Ground state of a quantum graph with one independent loop and four Dirichlet ends

The wires are AB, AD, BC, BE, EF, FI, GJ, IL, JK, JM, AO, FO, LO of length 1; EG, EH, GL, IO of length 2. On each, the Hamiltonian is −d²/dx². At an end marked O, ψ = 0. At the vertices A to M, ψ is continuous and its outgoing slopes add up to zero. Bound the lowest level λ₁.

Bounds are rounded outwards (lower ones down, upper ones up), and the tabulated energies are rounded up. Gaps come from the printed bounds.

The total length is 21, and cutting AD, BC, EH, GJ, JK or JM would isolate a part from O, so rearrangement onto an interval with one free end gives λ₁ ≥ π²/1764 ≥ 0.00559.

The torsion function w solves −w″ = 1. Its vertex values, named after the vertices, obey Σ(own − neighbour's)/ℓ = Σℓ/2, summed over a vertex's wires, of lengths ℓ:

6A − 2B − 2D = 3
−2A + 6B − 2C − 2E = 3
−2B + 2C = 1
−2A + 2D = 1
−2B + 6E − 2F − G − H = 6
−2E + 6F − 2I = 3
−E + 4G − 2J − L = 5
−E + H = 2
−2F + 5I − 2L = 4
−2G + 6J − 2K − 2M = 3
−2J + 2K = 1
−G − 2I + 5L = 4
−2J + 2M = 1

So (A, B, C, D, E, F, G, H, I, J, K, L, M) = (1073, 1734, 1837, 1176, 1983, 1114, 2571, 2395, 1050, 3086, 3189, 1099, 3189)/206.

wire | ℓ | w, with x from the first end | maximum | ∫w | ∫w²
AB | 1 | 1073/206 + 382x/103 − x²/2 | 8.417 at B | 6.8964 | 48.42028
AD | 1 | 1073/206 + x − x²/2 | 5.709 at D | 5.5421 | 30.73678
BC | 1 | 867/103 + x − x²/2 | 8.917 at C | 8.7508 | 76.59888
BE | 1 | 867/103 + 176x/103 − x²/2 | 9.626 at E | 9.1052 | 83.02741
EF | 1 | 1983/206 − 383x/103 − x²/2 | 9.626 at E | 7.6003 | 59.24925
EG | 2 | 1983/206 + 250x/103 − x²/2 | 12.48 at G | 22.7735 | 260.71765
EH | 2 | 1983/206 + 2x − x²/2 | 11.63 at H | 21.9191 | 240.93445
FI | 1 | 557/103 + 39x/206 − x²/2 | 5.426 at x = 39/206 | 5.3358 | 28.47977
GJ | 1 | 2571/206 + 3x − x²/2 | 14.98 at J | 13.8139 | 191.34649
GL | 2 | 2571/206 − 265x/103 − x²/2 | 12.48 at G | 18.4822 | 179.35032
IL | 1 | 525/103 + 76x/103 − x²/2 | 5.369 at x = 76/103 | 5.2994 | 28.08924
JK | 1 | 1543/103 + x − x²/2 | 15.48 at K | 15.3139 | 234.53824
JM | 1 | 1543/103 + x − x²/2 | 15.48 at M | 15.3139 | 234.53824
AO | 1 | 1073/206 − 485x/103 − x²/2 | 5.209 at A | 2.6877 | 9.48604
FO | 1 | 557/103 − 1011x/206 − x²/2 | 5.408 at F | 2.7872 | 10.20696
IO | 2 | 525/103 − 319x/206 − x²/2 | 5.097 at I | 5.7638 | 20.98492
LO | 1 | 1099/206 − 498x/103 − x²/2 | 5.335 at L | 2.7508 | 9.94015

For a positive function, the least value of −w″/w is a lower bound (Barta), so λ₁ ≥ 1/max w ≥ 0.06459. As a trial state, w gives λ₁ ≤ ∫w/∫w² ≈ 170.136/1746.65, at most 0.09741.

A bound on λ₂ comes from the trace of the Green function. Between vertices it is the inverse R of the conductance matrix, and 309R has the lower triangle

A: 237
B: 165 330
C: 165 330 639
D: 237 165 165 546
E: 93 186 186 93 279
F: 39 78 78 39 117 172
G: 57 114 114 57 171 85 457
H: 93 186 186 93 279 117 171 897
I: 24 48 48 24 72 90 84 72 198
J: 57 114 114 57 171 85 457 171 84 766
K: 57 114 114 57 171 85 457 171 84 766 1075
L: 21 42 42 21 63 53 125 63 96 125 125 187
M: 57 114 114 57 171 85 457 171 84 766 766 125 1075

Setting ψ = 0 at all vertices lowers no level, and reduces Σ1/λₙ by T = Σℓ(Rᵤᵤ + Rᵤᵥ + Rᵥᵥ)/3 = (732 + 1020 + 1299 + 795 + 568 + 1814 + 2910 + 460 + 1680 + 1538 + 481 + 2607 + 2607 + 237 + 172 + 396 + 187)/927 = 2167/103. It leaves the lowest levels π²/4 and π²/4. So 1/λ₁ ≤ T + 4/π², or λ₁ ≥ 0.04663, and 1/λ₂ ≤ T + 8/π² − 1/0.09741, or λ₂ ≥ 0.0863. That fails to clear 0.09741.

Grounding one more vertex (ψ = 0 there) gives a lowest level of at most λ₂. The new torsion function peaks at 14.23 for A, 12.57 for B, 13.89 for C, 387/26 for D, 297/31 for E, 12.81 for F, 6.956 for G, 13.26 for H, 293/22 for I, 8.282 for J, 9.164 for K, 11.91 for L and 9.164 for M. With G grounded it has A = 1669/457, B = 2424/457, C = 5305/914, D = 3795/914, E = 2265/457, F = 2821/914, H = 3179/457, I = 1281/457, J = 5/2, K = 3, L = 878/457, M = 3 and peaks at H, so Barta gives λ₂ ≥ 0.143.

The energy of w is 170.136/1746.65 ≈ 0.097407, and its variance is 21/1746.65 − 0.097407² ≈ 0.002535. Temple's bound is 0.097407 − 0.002535/(0.143 − 0.097407), so λ₁ ≥ 0.04180, no better than Barta's 0.06459. Each further step solves −v″ = w and replaces w by v. The table gives its energy and variance, and Temple's bound both with λ₂ ≥ 0.143 and with λ₂ ≥ 0.242, which an exact count of levels proves.

step | upper | variance | lower, with 0.143 | with 0.242 | smaller gap/upper | time so far
1 | 0.09741 | 0.002535 | 0.04180 | 0.07987 | 18% | <1 ms
2 | 0.09270 | 9.004×10⁻⁵ | 0.09090 | 0.09209 | 0.66% | 3 ms
3 | 0.0922732 | 1.015×10⁻⁵ | 0.092073 | 0.092205 | 0.074% | 5 ms
4 | 0.0922171 | 1.413×10⁻⁶ | 0.0921892 | 0.0922076 | 0.010% | 8 ms